Supersymmetric fermions on the complete bipartite graph of 2 + 4 sites

Spinless fermions may not occupy both ends of a bond, and the bonds are 1–3, 1–4, 1–5, 1–6, 2–3, 2–4, 2–5, 2–6. Pᵢ projects on the states with all neighbours of i empty, and H = Σᵢ λᵢ²Pᵢ + Σ λᵢλⱼ(Pᵢc†ᵢcⱼPⱼ + h.c.), the second sum over bonds. Find the lowest eigenvalue E₀, and the particle numbers N at which it occurs, for
  (a) λ = (1, 1, 2, 2, 2, 2)
  (b) λ = (1, 1, 1, 1, 1, 1)
  (c) λ = (3, 3, 1, 1, 1, 1)
  (d) λ = (1, 2, 2, 2, 2, 1)

(a) Q = Σ λᵢcᵢPᵢ has Q² = 0 and QQ† + Q†Q = H. So H ≥ 0, and Q pairs every state of positive energy with one of the other parity. Counting configurations by N gives Witten's index 1 − 6 + 7 − 4 + 1 = −1, so E₀ = 0. With kets listing the occupied sites, created in ascending order, Q|i⟩ = λᵢ|∅⟩ and
  Q|12⟩ = −|1⟩ + |2⟩; Q|34⟩ = −2|3⟩ + 2|4⟩; Q|35⟩ = −2|3⟩ + 2|5⟩; Q|36⟩ = −2|3⟩ + 2|6⟩; Q|45⟩ = −2|4⟩ + 2|5⟩; Q|46⟩ = −2|4⟩ + 2|6⟩; Q|56⟩ = −2|5⟩ + 2|6⟩
  Q|345⟩ = 2|34⟩ − 2|35⟩ + 2|45⟩; Q|346⟩ = 2|34⟩ − 2|36⟩ + 2|46⟩; Q|356⟩ = 2|35⟩ − 2|36⟩ + 2|56⟩; Q|456⟩ = 2|45⟩ − 2|46⟩ + 2|56⟩
  Q|3456⟩ = −2|345⟩ + 2|346⟩ − 2|356⟩ + 2|456⟩
On N = 1 to 4, Q has the ranks 1, 4, 3, 1, whatever the λ, as rescaling each ket by the product of its λᵢ shows. A sector has as many zero-energy states as configurations, minus the ranks of Q into it and out of it. At N = 1 the number of zero-energy states is 6 − 1 − 4 = 1, namely −4|1⟩ − 4|2⟩ + |3⟩ + |4⟩ + |5⟩ + |6⟩. On that state Q gives the coefficients −4 − 4 + 2 + 2 + 2 + 2 on |∅⟩, and Q† gives 4 − 4 on |12⟩, −2 + 2 on |34⟩, −2 + 2 on |35⟩, −2 + 2 on |36⟩, −2 + 2 on |45⟩, −2 + 2 on |46⟩, −2 + 2 on |56⟩. All these sums vanish. So E₀ = 0, and it occurs only at N = 1.

(b) Now
  Q|12⟩ = −|1⟩ + |2⟩; Q|34⟩ = −|3⟩ + |4⟩; Q|35⟩ = −|3⟩ + |5⟩; Q|36⟩ = −|3⟩ + |6⟩; Q|45⟩ = −|4⟩ + |5⟩; Q|46⟩ = −|4⟩ + |6⟩; Q|56⟩ = −|5⟩ + |6⟩
  Q|345⟩ = |34⟩ − |35⟩ + |45⟩; Q|346⟩ = |34⟩ − |36⟩ + |46⟩; Q|356⟩ = |35⟩ − |36⟩ + |56⟩; Q|456⟩ = |45⟩ − |46⟩ + |56⟩
  Q|3456⟩ = −|345⟩ + |346⟩ − |356⟩ + |456⟩
On N = 1 to 4, Q has the ranks 1, 4, 3, 1. At N = 1 the number of zero-energy states is 6 − 1 − 4 = 1, namely −2|1⟩ − 2|2⟩ + |3⟩ + |4⟩ + |5⟩ + |6⟩. On that state Q gives the coefficients −2 − 2 + 1 + 1 + 1 + 1 on |∅⟩, and Q† gives 2 − 2 on |12⟩, −1 + 1 on |34⟩, −1 + 1 on |35⟩, −1 + 1 on |36⟩, −1 + 1 on |45⟩, −1 + 1 on |46⟩, −1 + 1 on |56⟩. All these sums vanish. So E₀ = 0, and it occurs only at N = 1.

(c) Now
  Q|12⟩ = −3|1⟩ + 3|2⟩; Q|34⟩ = −|3⟩ + |4⟩; Q|35⟩ = −|3⟩ + |5⟩; Q|36⟩ = −|3⟩ + |6⟩; Q|45⟩ = −|4⟩ + |5⟩; Q|46⟩ = −|4⟩ + |6⟩; Q|56⟩ = −|5⟩ + |6⟩
  Q|345⟩ = |34⟩ − |35⟩ + |45⟩; Q|346⟩ = |34⟩ − |36⟩ + |46⟩; Q|356⟩ = |35⟩ − |36⟩ + |56⟩; Q|456⟩ = |45⟩ − |46⟩ + |56⟩
  Q|3456⟩ = −|345⟩ + |346⟩ − |356⟩ + |456⟩
On N = 1 to 4, Q has the ranks 1, 4, 3, 1. At N = 1 the number of zero-energy states is 6 − 1 − 4 = 1, namely −2|1⟩ − 2|2⟩ + 3|3⟩ + 3|4⟩ + 3|5⟩ + 3|6⟩. On that state Q gives the coefficients −6 − 6 + 3 + 3 + 3 + 3 on |∅⟩, and Q† gives 6 − 6 on |12⟩, −3 + 3 on |34⟩, −3 + 3 on |35⟩, −3 + 3 on |36⟩, −3 + 3 on |45⟩, −3 + 3 on |46⟩, −3 + 3 on |56⟩. All these sums vanish. So E₀ = 0, and it occurs only at N = 1.

(d) Now
  Q|12⟩ = −2|1⟩ + |2⟩; Q|34⟩ = −2|3⟩ + 2|4⟩; Q|35⟩ = −2|3⟩ + 2|5⟩; Q|36⟩ = −|3⟩ + 2|6⟩; Q|45⟩ = −2|4⟩ + 2|5⟩; Q|46⟩ = −|4⟩ + 2|6⟩; Q|56⟩ = −|5⟩ + 2|6⟩
  Q|345⟩ = 2|34⟩ − 2|35⟩ + 2|45⟩; Q|346⟩ = |34⟩ − 2|36⟩ + 2|46⟩; Q|356⟩ = |35⟩ − 2|36⟩ + 2|56⟩; Q|456⟩ = |45⟩ − 2|46⟩ + 2|56⟩
  Q|3456⟩ = −|345⟩ + 2|346⟩ − 2|356⟩ + 2|456⟩
On N = 1 to 4, Q has the ranks 1, 4, 3, 1. At N = 1 the number of zero-energy states is 6 − 1 − 4 = 1, namely −13|1⟩ − 26|2⟩ + 10|3⟩ + 10|4⟩ + 10|5⟩ + 5|6⟩. On that state Q gives the coefficients −13 − 52 + 20 + 20 + 20 + 5 on |∅⟩, and Q† gives 26 − 26 on |12⟩, −20 + 20 on |34⟩, −20 + 20 on |35⟩, −10 + 10 on |36⟩, −20 + 20 on |45⟩, −10 + 10 on |46⟩, −10 + 10 on |56⟩. All these sums vanish. So E₀ = 0, and it occurs only at N = 1.